CH₃ torsion in 1-bromopropane: the A–E splitting

The CH₃ group of 1-bromopropane (SMILES CCCBr), with the dihedral Br–C–C–C near 180°, turns about its C–C bond. In cm⁻¹, on 2π-periodic functions,

H = −6.17 d²/dφ² + V, V = 1029(1 − cos 3φ)/2 + 3(1 − cos 6φ)/2.

V was fitted to MP2/def2-TZVP energies along a relaxed scan, and F = 6.17 comes from the reduced moment of inertia; the rounded numbers define H.

H mixes the waves exp(imφ) only within a class of m modulo 3. Let E_A and E_E be the lowest levels for m ≡ 0 and m ≡ 1, and bound δ = E_E − E_A. All claims are about this model, not about experiment.

Bounds, including derived ones, are rounded outwards (lower ones down, upper ones up). Widths, ratios and the difference of two Ritz values come from the printed numbers.

With c = cos 3φ, V = 517.5 − 514.5c − 3c² ≥ 0. The positive function exp(bc) has local energy Hψ/ψ = V + 55.53(bc − b²(1 − c²)). At b = 2.03 that is 288.6664 − 401.7741c + 225.8336c², least at c = 0.890, so by Barta's inequality both levels are at least 109.97.

In plane waves the diagonal is 6.17m² + 516, and m is coupled to m ± 3 by −257.25 and to m ± 6 by −0.75. For E_E keep the 5 waves m = −5, −2, 1, 4, 7, whose diagonal entries are 670.25, 540.68, 522.17, 614.72, 818.33. The lowest eigenvector of this block is about (0.267, 0.564, 0.640, 0.420, 0.157), and gives E_E ≤ 126.1.

Since V ≥ 0 and E_E ≤ 126.1, on the omitted waves H − E_E is at least the diagonal matrix 6.17m² − 126.1, which is 268.78 at m = −8, 490.9 at m = 10, 620.47 at m = −11 and 916.63 at m = 13, and larger beyond. Eliminating them (a Schur complement) therefore takes at most Σₘ H_am H_mb/(6.17m² − 126.1) from the block, as a matrix in a and b. The corners lose 257.25²/268.78 + 0.75²/620.47 = 246.22 at m = −5 and 257.25²/490.9 + 0.75²/916.63 = 134.81 at m = 7; the off-diagonal entries beside them lose 0.718 and 0.393, and the diagonal loses 0.00209 at m = −2 and 0.00115 at m = 4. With 91.9 subtracted from its diagonal, the lowered block has the positive pivots 332.1, 248.4, 162.7, 113.5, 1.4. So E_E ≥ 91.9.

Keeping more waves of least |m| in each class gives (fewer than 3 do not bound δ, and are left out):

waves | E_A | E_E | δ | width/final δ | time
3 | [−1038, 179] | ≤ 183.2 | no bound | – | 5 ms
5 | [103.6, 124.3] | [91.9, 126.1] | [−33, 23] | 760000 | 20 ms
7 | [116.16, 117.04] | [115.8, 117.3] | [−1.3, 1.2] | 34000 | 30 ms
9 | [116.514, 116.538] | [116.506, 116.552] | [−0.032, 0.038] | 960 | 50 ms
11 | [116.52075, 116.52111] | [116.52072, 116.52152] | [−0.0004, 0.0008] | 16 | 70 ms
13 | [116.5208327, 116.5208360] | [116.5209051, 116.5209134] | [6.9×10⁻⁵, 8.1×10⁻⁵] | 0.16 | 90 ms
15 | [116.520833291, 116.520833310] | [116.520906557, 116.520906611] | [7.3247×10⁻⁵, 7.3320×10⁻⁵] | 0.0010 | 100 ms
17 | [116.52083329421, 116.52083329428] | [116.52090656494, 116.52090656517] | [7.327066×10⁻⁵, 7.327096×10⁻⁵] | 4.1×10⁻⁶ | 200 ms

With 3 waves the omitted floor, 154.25 at |m| = 5, is not above the rounded upper bound 183.2, so E_E has no Schur bound. Barta's bound misses E_A by 6.6, or 90000 times δ, and the Schur bound overtakes it with 7 waves. The two levels' brackets separate with 13 waves. The difference of two Ritz values is no bound: with 11 waves it is 0.00041. For 1-bromopropane the splitting is 2.1965 to 2.1967 MHz, 1.19×10⁻⁵ of the free rotor's value 6.17 cm⁻¹.

Changing one thing at a time:

change | waves | E_A | δ | lower end/7.327066×10⁻⁵
CD₃ (F = 3.51) | 21 | [88.585, 88.586] | [2.336×10⁻⁷, 2.337×10⁻⁷] | 0.00319
CT₃ (F = 2.62) | 23 | [76.784, 76.785] | [5.960×10⁻⁹, 5.962×10⁻⁹] | 8.13×10⁻⁵
cos 6φ term dropped | 17 | [115.93, 115.94] | [7.48225×10⁻⁵, 7.48228×10⁻⁵] | 1.02
coefficient 1029 lowered to 870 | 15 | [106.92, 106.93] | [0.0002568, 0.0002569] | 3.50
coefficient 1029 raised to 1200 | 17 | [126.04, 126.05] | [2.087×10⁻⁵, 2.089×10⁻⁵] | 0.285

Without the term in cos 6φ H is Mathieu's operator with q = 1029/55.53 ≈ 18.5305. The deep-well formula 333.18·√(2/π)·q^(3/4)·exp(−4√q) gives 7.897×10⁻⁵, which is 1.06 times the certified 7.48225×10⁻⁵.

Gaps and ratios use the printed bounds unless stated. Intermediate decimals and uncertified values are each rounded from full precision. The final splitting is the row with 17 waves.